Inner projections for two particles on a sphere around a magnetic monopole, with van der Waals repulsion

Two charged particles on a sphere that is pierced evenly by two flux quanta have H = ½(π₁² + π₂²) + V, with V = 30/r⁶ along the chord r, for unit radius. The π are kinetic momenta, every Landau level is kept, and there is no Zeeman term. E is the lowest level with total angular momentum 0, whose states are spatially symmetric.

Bounds are rounded outwards (lower ones down, upper ones up). Gaps come from the printed numbers.

Write the state as f(r) times the free state in the lowest Landau level. On f, H = 1 + K + V, and means ⟨…⟩ have the weight r⁵ on [0, 2]. Here Krᵏ = ¼k(k + 6) rᵏ − k(k + 4) rᵏ⁻², so Kr = −5/r + (7/4)r and Kr² = −12 + 4r². Its levels are 0, 4, 10, … ⟨Krᵏ⟩ = 0 and ⟨r⟩ = 12/7 give ⟨r⁻¹⟩ = 3/5, ⟨r²⟩ = 3, ⟨r³⟩ = 16/3, ⟨r⁴⟩ = 48/5, ⟨r⁵⟩ = 192/11, ⟨r⁶⟩ = 32, ⟨r⁷⟩ = 768/13, ⟨r⁸⟩ = 768/7, ⟨r⁹⟩ = 1024/5 and ⟨r¹⁰⟩ = 384.

Schwarz's inequality gives V ≥ |g⟩⟨g|/⟨g²/V⟩ for any g. Choosing g = (K − ε)f makes this weaker repulsion solvable: it lifts as many of K's levels above ε as the quadratic form G = ⟨fg⟩ + ⟨g²/V⟩ has negative directions. Try f = 1, with Kf = 0 and 1/V = r⁶/30:
⟨r⁶f²⟩ = ⟨r⁶⟩ = 32.
So G = (16/15)ε² − ε, negative from 0 to 0.938. Hence E − 1 ≥ 0.937.

At ε = 1.336, one level must be lifted:
f = 1 − 1.1r − 0.039r²
g = 5.5/r − 0.868 − 0.4554r − 0.103896r²
⟨fg⟩ ≈ ⟨5.5/r − 6.918 + 0.2849r + 0.430896r² + 0.1320462r³ + 0.004051944r⁴⟩ ≈ −1.09377
⟨g²/V⟩ ≈ ⟨1.008333r⁴ − 0.3182667r⁵ − 0.1418659r⁶ − 0.01174272r⁷ + 0.01292509r⁸ + 0.003154283r⁹ + 0.0003598126r¹⁰⟩ ≈ 1.09360.
G ≈ −0.00017 < 0, so E − 1 ≥ 1.336. Bazley's projection on 1, 2, 4, 8 and 16 of K's eigenfunctions gives 0.937, 1.316, 1.3437, 1.346868 and 1.34690687.

Building f from the first n of 1, r, r², …, with Rayleigh–Ritz in r, r², r³, …, encloses E − 1. Gaps are relative to V's shift of this level, about 1.35.
n | lower | upper | gap | time
2 | 1.335 | 1.366 | 2.3% | 9 ms
3 | 1.336 | 1.366 | 2.2% | 10 ms
4 | 1.3453 | 1.3489 | 0.27% | 10 ms
6 | 1.34662 | 1.34726 | 0.047% | 20 ms
8 | 1.34687 | 1.34699 | 0.0089% | 30 ms
12 | 1.3469064 | 1.3469084 | 0.00015% | 60 ms
16 | 1.346906906 | 1.346906989 | 6.1×10⁻⁶% | 0.13 s
So 2.346906906 ≤ E ≤ 2.346906989.